Exactly solvable pieces for the spin-1/2 Heisenberg model on a bond-depleted pyrochlore lattice, J = (−1, 1, 2/3)

Spins 1/2 sit on an infinite pyrochlore lattice with 1/4 of its bonds removed. Its 3D cell has eight sites (A1 to A3, B1, B2, C1 to C3), and A2(1,0,0) is A2 shifted by (1,0,0) cells. Each cell's 18 bonds form three symmetry classes:
class 1, J₁ = −1: A1–A2, A1–A2(1,0,0), A1–A3, A1–A3(0,1,0), A2–A3, A2–A3(−1,1,0) (making sheets)
class 2, J₂ = 1: A1–B1, A1–B2(0,1,0), A2–B1, A2–B2(−1,1,0), A3–B1, A3–B2 (making sheets)
class 3, J₃ = 2/3: B1–C1(1,0,1), B1–C2(0,0,1), B1–C3, B2–C1, B2–C2, B2–C3(0,−1,−1) (making sheets)
H = Σ J Sᵢ·Sⱼ counts each bond once, with ħ = 1. Bound the ground-state energy per site, e.

Decimal bounds are rounded outwards (lower ones down, upper ones up). Gaps and percentages come from the printed numbers.

Let cₖ be the mean of ⟨S·S⟩ over class k. The classes have 3/4, 3/4 and 3/4 bonds per site, so e = −(3/4)c₁ + (3/4)c₂ + (1/2)c₃. An operator inequality on a small piece, averaged over its symmetry copies, constrains c₁, c₂ and c₃ in any state. Minimizing e under such constraints gives a lower bound. A piece's sites are numbered as listed, and a sum of spins shares its letter with its quantum number.

Single bonds allow −3/4 ≤ c₁, c₂, c₃ ≤ 1/4, so e ≥ −9/8, with the optimum c = (1/4, −3/4, −3/4).

Stars.
(a) On the four-arm star {B1, A1, A2, A3, C3}, K = S₂+S₃+S₄+S₅ and T = S₁+K give S₁·K = (1/2)T(T+1) − (1/2)K(K+1) − 3/8, with minimum −3/2 at (K, T) = (2, 3/2) (next −1 at (1, 1/2), then 0 at (0, 1/2)). Its bonds 1–2, 1–3, 1–4 (class 2) and 1–5 (class 3) give 3c₂ + c₃ ≥ −3/2, which the last optimum's −3 violates.
(b) On the six-arm star {B1, A1, A2, A3, C3, C2(0,0,1), C1(1,0,1)}, K = S₂+…+S₇ and T = S₁+K give S₁·K = (1/2)T(T+1) − (1/2)K(K+1) − 3/8, with minimum −2 at (K, T) = (3, 5/2) (next −3/2 at (2, 3/2), then −1 at (1, 1/2)). Its bonds 1–2, 1–3, 1–4 (class 2) and 1–5, 1–6, 1–7 (class 3) give 3c₂ + 3c₃ ≥ −2, which the last optimum's −9/2 violates.
By c₁ ≤ 1/4, (a) and (b), e = (3/4)(−c₁) + (1/8)(3c₂ + c₃) + (1/8)(3c₂ + 3c₃) ≥ −3/16 − 3/16 − 1/4 = −5/8, now at c = (1/4, −5/12, −1/4).

Simplices.
(c) On the triangle {A1, A3, B1}, T = S₁+S₂+S₃ gives S₁·S₂ + S₁·S₃ + S₂·S₃ = (1/2)T(T+1) − 9/8, with minimum −3/4 at T = 1/2 (next 3/4 at 3/2). Its bonds 1–2 (class 1) and 1–3, 2–3 (class 2) give c₁ + 2c₂ ≥ −3/4, which the last optimum's −7/12 satisfies.
They gain nothing, as c = (1/4, −5/12, −1/4) still satisfies all 3 inequalities kept for these pieces. The others are 3c₁ ≥ −3/4, from equal weights on the triangle {A1, A2, A3}; and 3c₁ + 3c₂ ≥ −3/2, from equal weights on the tetrahedron {A1, A2, A3, B1}.

Complete multipartite pieces gain nothing, as c = (1/4, −5/12, −1/4) still satisfies the one inequality kept for these pieces: 2c₁ + 2c₂ ≥ −2, from equal weights on the square {A1, A2, A3, B1} (opposite corners first).

Pieces with weighted inner bonds gain nothing, as c = (1/4, −5/12, −1/4) still satisfies all 47 inequalities kept for these pieces, which aren't listed here.

Trial states give upper bounds.
Put B1 and B2 down and A1, A2, A3, C1, C2 and C3 up in every cell. Then 0 of 6, 6 of 6 and 6 of 6 bonds are antiparallel, so c = (1/4, −1/4, −1/4) and e ≤ −1/2 = −0.5.
On each antiparallel bond, with i up and j down, now apply exp(−2iθ SˣᵢSʸⱼ), and write s = sin θ, u = cos θ. These gates commute, and a partner of spin S shortens a site's mean spin by u^(2S). Summing 2S over a site's partners gives m = 2 (A1, A2, A3, C1, C2, C3) and 6 (B1, B2). With g = uᵐ⁻¹, a gated bond's ⟨S·S⟩ is multiplied by gᵢgⱼ + s(gᵢ + gⱼ), and any other's by u^(2S) for each partner that its ends don't share:
  c₁ = (1/4)u²
  c₂ = −(1/4)u⁶ − (1/4)su − (1/4)su⁵
  c₃ = −(1/4)u⁶ − (1/4)su − (1/4)su⁵
At s = 0.23, c ≈ (0.2368, −0.3185, −0.3185) and e ≤ −0.5757.

Each row keeps the pieces above it, except in the last column. Gaps run from the exact fractions above to the −0.5757 of the gated state, relative to its magnitude.
pieces added | inequalities kept for these pieces (the strongest for each left side) | e ≥ | gap | e ≥ from these and single bonds
single bonds | 6 | −1.1250 | 95% | −1.1250
stars | 12 | −0.6250 | 8.6% | −0.6250
simplices | 3 | −0.6250 | 8.6% | −0.9375
complete multipartite pieces | 1 | −0.6250 | 8.6% | −1.1250
pieces with weighted inner bonds | 47 | −0.6250 | 8.6% | −0.6250
The last column also rests on:
  c₁ + 6c₂ + 2c₃ ≥ −11/4, from weights 2 (1–2, 1–3, 1–4, 1–5) and 1 (4–5) on the 5-site piece {B1, A2, C3, A1, A3}
  c₁ + 6c₂ + 6c₃ ≥ −15/4, from weights 2 (1–2, 1–3, 1–4, 1–5, 1–6, 1–7) and 1 (6–7) on the 7-site piece {B1, A2, C3, C2(0,0,1), C1(1,0,1), A1, A3}
  for simplices, e = (9/8)(−c₁) + (1/2)c₃ + (3/8)(c₁ + 2c₂) ≥ −9/32 − 3/8 − 9/32 = −15/16
  for pieces with weighted inner bonds, e = (7/8)(−c₁) + (1/16)(c₁ + 6c₂ + 2c₃) + (1/16)(c₁ + 6c₂ + 6c₃) ≥ −7/32 − 11/64 − 15/64 = −5/8
Of the inequalities kept in all rows together, 55 aren't printed above, as no bound in the table needs them.

So −0.6250 ≤ e ≤ −0.5757. The gated state leaves slack 0.0132 in c₁ ≤ 1/4, 0.2260 in (a) and 0.0890 in (b). Multiplied by 3/4, 1/8 and 1/8, that is 20%, 57% and 23% of the gap of 0.0493. With e ≤ −0.5757, single bonds and the lettered inequalities force c₁ ≥ 0.184; −0.483 ≤ c₂ ≤ −0.219; −0.448 ≤ c₃ ≤ −0.052.

Varying J₂ alone also uses:
  3c₃ ≥ −5/4, from equal weights on the three-arm star {B1, C3, C2(0,0,1), C1(1,0,1)}
The bound is then a broken line:
J₂ | optimal c | e ≥
0 to 2/3 | (1/4, −1/4, −5/12) | −19/48 − (3/16)J₂
2/3 to 2 | (1/4, −5/12, −1/4) | −5/16 − (5/16)J₂